A spin-5 Bose gas with collision energies 7, 4, 6, 0, 4, 3: bounds for all particle numbers

N bosons of spin f = 5 share one spatial mode, so each has 11 states. With n_F the number of pairs of total spin F = 0, 2, 4, 6, 8, 10,
H = 7 n₀ + 4 n₂ + 6 n₄ + 4 n₈ + 3 n₁₀.
Bound the ground-state energy E_N for every N, and the energy per pair e = lim 2E_N/N².

Bounds are rounded outwards (lower ones down, upper ones up), and the certificate's constant and x_F terms down. Gaps and percentages come from the printed numbers.

The energy per pair is linear in the fractions x_F of pairs with each F, and any condensate bounds it from above. In one Zeeman state the x_F are squared Clebsch–Gordan coefficients, and the energies are about 3 for |5⟩, 3.474 for |4⟩, 2.264 for |3⟩, 3.399 for |2⟩, 3.331 for |1⟩ and 3.610 for |0⟩. The lowest has x = (0, 0, 0, 28/85, 24/95, 135/323). Among all superpositions of two Zeeman states, the following have the two lowest interior minima. The state √p |4⟩ + √(1 − p) |−3⟩ has at most (66/19) p² + (3657/1615) (1 − p)² + 4.3658 p(1 − p), which is at most 2.260 at p = 0.059. The state √p |5⟩ + √(1 − p) |−1⟩ has at most 3 p² + 3.3308 (1 − p)² + 3.5012 p(1 − p), which is at most 2.449 at p = 0.558. Varying all 11 amplitudes gives e ≤ 2.260, with x ≈ (0, 0.0383, 0, 0.3421, 0.2474, 0.3722).

For k = 1, …, 10, the rank-k multipole's square, N + 2 Σ R_k(F) n_F with the 6j symbol R_k(F) = 11{5 5 F; 5 5 k}, isn't negative. So G_k = Σ R_k(F) x_F ≥ −1/(N − 1), which tends to 0. Minimizing over the x_F under such conditions bounds e from below. Start from e ≥ 0 at x₆ = 1, and each time impose the violated one that gains most.
1. G₅ = (−156 x₀ + 22 x₂ + 40 x₄ − 59 x₆ + 66 x₈ + 9 x₁₀)/156 is −0.378 there. Imposing G₅ ≥ 0 gives e ≥ 1.888, at x₆ = 66/125 and x₈ = 59/125. In its place, G₂ (which was −0.38) would give 1.195, G₁ (which was −0.30) would give 0.794 and G₆ (which was −0.096) would give 0.612.
2. G₂ = (390 x₀ + 277 x₂ + 60 x₄ − 149 x₆ − 174 x₈ + 225 x₁₀)/390 is −0.412 there. Imposing G₂ ≥ 0 gives e ≥ 2.229, at x₆ = 144/425, x₈ = 117/475 and x₁₀ = 134/323. In its place, G₁ (which was −0.064) would give 1.949.
All 10 now hold. As Σ x_F = 1,
7 x₀ + 4 x₂ + 6 x₄ + 4 x₈ + 3 x₁₀ ≥ 2.229 + 5.06 G₅ + 0.829 G₂ + 9.002 x₀ + 0.4686 x₂ + 2.346 x₄,
so for every N, 2.229 N(N − 1) − 5.889 N ≤ 2E_N ≤ 2.260 N(N − 1). This certificate is rounded.

Unrounded, the best condensate has, for k ≤ 8, G₁ ≈ 0.22, G₂ ≈ 0.00088, G₃ ≈ 0.15, G₄ ≈ 0.15, G₅ ≈ 0.0022, G₆ ≈ 0.045, G₇ ≈ 0.19, G₈ ≈ 0.11. With its energy rounded up to 2.260, the excess of 0.031 over 2.229 comes from the certificate's terms (multiplier times value in the unrounded state), led by 0.4686·0.0383 for x₂ (58%), 5.06·0.00219 for G₅ (36%) and 0.829·0.000875 for G₂ (2%). The other 4% is rounding.

Any q of the bosons have at least the q-particle ground energy, so that energy per pair also bounds e. It can be taken for the plain H, or after subtracting the best multiples of the G_k.
q | levels | e ≥, plain | e ≥, with G_k | gap | time
2 | 6 | 0.000 | 2.229 | 3.3% | <1 ms
3 | 18 | 1.311 | 2.229 | 3.3% | 70 ms
4 | 55 | 1.548 | 2.229 | 3.3% | 0.2 s
6 | 338 | 1.851 | 2.229 | 3.3% | 0.4 s
Gaps are shares of 106/33 − 2.260, the gain over the mean pair energy. So 2.229 ≤ e ≤ 2.260. With the energy capped at that upper bound, the linear program proves that the optimal condensate has x₀ ≤ 0.004 and a spin per boson, √(30 G₁), of 2.26 to 3.13.

At finite N, the bounds on E_N are:
N | ≥ (same certificate) | ≥ (linear program at this N) | ≤ (diagonalization) | ≤ (condensate)
5 | 7.5 | 7.5 | 17.6 | 22.6
6 | 15.7 | 15.7 | 27.8 | 33.9
8 | 38.8 | 38.8 | 55.4 | 63.3
9 | 53.7 | 53.7 | 72.6 | 81.4
12 | 111.7 | 111.8 | 137.5 | 149.2